Two electrons in an elliptic quantum dot

Two electrons in a trap with frequencies 1 and 3 have the relative Hamiltonian H = p² + ¼[x² + 9y²] + λ/r on ℝ², in oscillator units, with λ = 20. E₁ ≤ E₂ ≤ … are its triplet levels that are even in x and odd in y.

Bounds, including ρ, are rounded outwards (lower ones down, upper ones up). Gaps come from the printed numbers.

At λ = 0, the levels (i + ½) + 3(j + ½), with i even and j odd, begin with 5 at (0, 1), 7 at (2, 1), 9 at (4, 1), 11 at (0, 3), 11 at (6, 1), 13 at (2, 3), 13 at (8, 1), 15 at (4, 3), 15 at (10, 1) and 17 at (0, 5). The tangent 20/r ≥ 30/3.43 − 10r²/3.43³ takes 0.99124 off each squared trap frequency, leaving modes 0.0936 and 2.8300. So E₁ ≥ 13.038 from 8.7464 + 0.5 × 0.0936 + 1.5 × 2.8300 and E₂ ≥ 13.225 from 8.7464 + 2.5 × 0.0936 + 1.5 × 2.8300.

Trial functions are rᵏ sin lθ exp(−0.425r²), with θ the angle from the x axis and |l| ≤ k ≤ D. H sends rᵏ to (l² − k²)rᵏ⁻² + λrᵏ⁻¹ + (1.7k + 1.7)rᵏ + (1.5275 − 2 cos²θ)rᵏ⁺², and between l = 1, 3 and 5, cos²θ has diagonal 1/4, 1/2, 1/2 and couplings 1/4 and 1/4.

Levels rise with λ, and if Eₙ₊₁ ≥ ρ, a state with mean η < ρ and variance σ² proves Eₙ ≥ η − σ²/(ρ − η). So start from E₁₀ ≥ 17, and raise λ while the Ritz value of E₉ (D = 28) stays under that.
λ | Ritz values just below η | η − σ²/(ρ − η) | from here on
4.5 | 13.91, 14.57, 15.27, 16.44 | 16.8693 − 0.0013/(17 − 16.8693) | E₉ ≥ 16.859
5.5 | 13.14, 14.41, 14.92, 15.78 | 16.7615 − 0.0078/(16.859 − 16.7615) | E₈ ≥ 16.681
7 | 12.21, 13.73, 15.09, 15.44 | 16.5053 − 0.00039/(16.681 − 16.5053) | E₇ ≥ 16.503
9.5 | 11.97, 13.38, 14.74, 16.09 | 16.3136 − 0.0019/(16.503 − 16.3136) | E₆ ≥ 16.303
9.5 | 10.41, 11.97, 13.38, 14.74 | 16.0913 − 0.00020/(16.303 − 16.0913) | E₅ ≥ 16.09
12.5 | 11.49, 13.11, 14.65 | 16.0034 − 0.00061/(16.09 − 16.0034) | E₄ ≥ 15.996
16 | 12.65, 14.29 | 15.9104 − 0.00029/(15.996 − 15.9104) | E₃ ≥ 15.907

At λ = 20, take ρ = 15.907. On the lowest two Ritz vectors, each negative eigenvalue μ of H − ρ against (H − ρ)² gives one of Lehmann's lower bounds ρ + 1/μ, from E₂ down. E₁'s gap is relative to its Coulomb shift 8.86.
D | functions | E₂ | E₁ | σ² for E₁ | gap | time
4 | 6 | ≤ 20.548 | ≤ 16.568 | 7.6 | – | 6 ms
6 | 12 | [10.25, 18.23] | ≤ 15.031 | 5.2 | – | 9 ms
8 | 20 | [13.28, 16.88] | ≤ 14.327 | 3.0 | – | 10 ms
12 | 42 | [13.89, 15.80] | [−4.00, 13.92] | 0.60 | 202% | 20 ms
16 | 72 | [14.35, 15.56] | [13.785, 13.867] | 0.051 | 0.93% | 40 ms
24 | 156 | [15.5226, 15.5271] | [13.863732, 13.863765] | 6.5×10⁻⁵ | 0.00037% | 0.11 s
32 | 272 | [15.5269838, 15.5269874] | [13.863762480, 13.863762495] | 2.7×10⁻⁸ | 1.7×10⁻⁷% | 0.26 s
Neither 7 nor 13.225 could have served as Temple's ρ for E₁. E₁'s trial state has weights 0.0774, 0.3621, 0.3317, 0.1591, 0.0526, 0.0136, 0.0029, 0.0006 in l = 1, 3, 5, 7, 9, 11, 13, 15, and under 0.0001 in each other l.